The first gap of a non-separable three-dimensional optical lattice, without searching the zone

An atom in the infinite continuum has H = −(∂x² + ∂y² + ∂z²) + V, of period 2π in each coordinate, with

V = −0.6 C₁ − 0.8 C₂ − 0.6 C₃ + 0.3 C₄ + 0.3 C₅ + 0.4 C₆ − 0.2 C₇
C₁ = cos x
C₂ = cos y
C₃ = cos z
C₄ = cos x cos z
C₅ = cos x cos y cos z
C₆ = cos 2y cos z
C₇ = cos y cos 2z

All quantities are dimensionless, and Eₙ(k) is the nth Bloch level. Bound Δ = min E₂(k) − max E₁(k).

Bounds are rounded outwards (lower ones down, upper ones up). Percentages and bounds on Δ come from the printed numbers.

First compare with separable potentials. For factors in [−1, 1], a product falls short of 1 by at most the sum of their shortfalls, and is at most the mean of their squares. Both bounds are exact at the origin:

−1 + cos x + cos z ≤ C₄ ≤ 1/2 + (1/4) cos 2x + (1/4) cos 2z
−2 + cos x + cos y + cos z ≤ C₅ ≤ 1/2 + (1/6) cos 2x + (1/6) cos 2y + (1/6) cos 2z
−1 + cos 2y + cos z ≤ C₆ ≤ 1/2 + (1/4) cos 4y + (1/4) cos 2z
−1 + cos y + cos 2z ≤ C₇ ≤ 1/2 + (1/4) cos 2y + (1/4) cos 4z
V ≥ V₋ = −1.4 − 0.5 cos y + 0.35 cos 2y + 0.4 cos z − 0.05 cos 4z
V ≤ V₊ = 0.7 − 0.6 cos x + 0.125 cos 2x − cos y + 0.05 cos 2y + 0.1 cos 4y − 0.6 cos z + 0.025 cos 2z

Their bands are sums of one-dimensional bands, whose edges are periodic or antiperiodic levels. Leaving out the constants:

axis | V₋: band 1 starts above | V₋: band 2 starts above | V₊: band 1 ends below
x | 0.000 | 0.250 | −0.074
y | −0.106 | 0.399 | −0.338
z | −0.076 | 0.427 | −0.085

So E₁ ≤ 0.7 − 0.074 − 0.338 − 0.085 = 0.203 and, exciting along x, E₂ ≥ −1.4 + 0.25 − 0.106 − 0.076 = −1.332. These bounds overlap, so they don't decide whether there is a gap.

Next put walls at x, y, z = ±π. Every Bloch state is allowed by free (Neumann) walls, and every state within hard (Dirichlet) walls obeys any Bloch condition. So at all k, E₂ is at least the second free level N₂, and E₁ at most the first hard level D₁. The box's states separate by parity. Term by term V ≥ −(0.6×1 + 0.8×1 + 0.6×1 + 0.3×1 + 0.3×1 + 0.4×1 + 0.2×1) = −3.2, and subdividing the cell proves V ≥ v = −2.01.

The factor cosⁿ(x/2) vanishes on the walls, and has ⟨−∂x²⟩ = n²/(8n − 4) and ⟨cos hx⟩ = n!²/[(n − h)!(n + h)!]. The product with n = 1, 2 and 1 has kinetic energy 1/4 + 1/3 + 1/4, and ⟨C₁⟩ = 1/2, ⟨C₂⟩ = 2/3, ⟨C₃⟩ = 1/2, ⟨C₄⟩ = 1/4, ⟨C₅⟩ = 1/6, ⟨C₆⟩ = 1/12 and ⟨C₇⟩ = 0. So D₁ ≤ −0.141.

N₂ is the least of the second all-even free level and the other parities' lowest ones.

In large bases of sines and cosines, Ritz's method and a Schur complement, with V ≥ −2.01 on the omitted functions, give:

walls | first function | its energy | lowest level | second level
free | 1 | 0 | [−0.511, −0.510] | [0.412, 0.413]
free | sin(z/2) | 0.55 | [−0.04773, −0.04772] | –
free | sin(y/2) | 0.65 | [0.236, 0.237] | –
free | sin(x/2) | 0.55 | [−0.006, −0.005] | –
free | sin(y/2) sin(z/2) | 1.2 | [0.870, 0.871] | –
free | sin(x/2) sin(z/2) | 1.175 | [0.761, 0.762] | –
free | sin(x/2) sin(y/2) | 1.2 | [0.795, 0.796] | –
free | sin(x/2) sin(y/2) sin(z/2) | 1.7875 | [1.574, 1.575] | –
hard | cos(x/2) cos(y/2) cos(z/2) | −0.1375 | [−0.20691, −0.20690] | –

So N₂ ≥ −0.04773, from the sin(z/2) level, D₁ ≤ −0.20690, and Δ ≥ 0.15917. Conversely, E₂ ≤ −0.04772 at k = (0, 0, 1/2) and E₁ ≥ −0.20691 at (1/2, 1/2, 1/2), so Δ ≤ 0.15919. Reflected in the walls, a box's states are Bloch states, and here the walls lose nothing within the precision. Smaller bases, with at least one function for each level, fall short of that upper bound on Δ as follows.

kinetic energy up to | free functions | N₂ ≥ | D₁ ≤ | Δ ≥ | relative shortfall | time
1 | 11 | −1.14 | −0.13 | −1.01 | 734% | 37 ms
2.5 | 35 | −0.074 | −0.137 | 0.063 | 60% | 89 ms
5 | 78 | −0.056 | −0.203 | 0.147 | 7.7% | 34 ms
10 | 184 | −0.04786 | −0.20683 | 0.15897 | 0.14% | 53 ms
20 | 471 | −0.04773 | −0.20690 | 0.15917 | 0.013% | 0.1 s

Moving one pair of walls to 0 and 2π gives N₂ ≥ −0.409 and D₁ ≤ 0.09 for x; N₂ ≥ −0.46 and D₁ ≤ 0.407 for y; N₂ ≥ −0.397 and D₁ ≤ 0.033 for z. Each of these fails to separate the bands.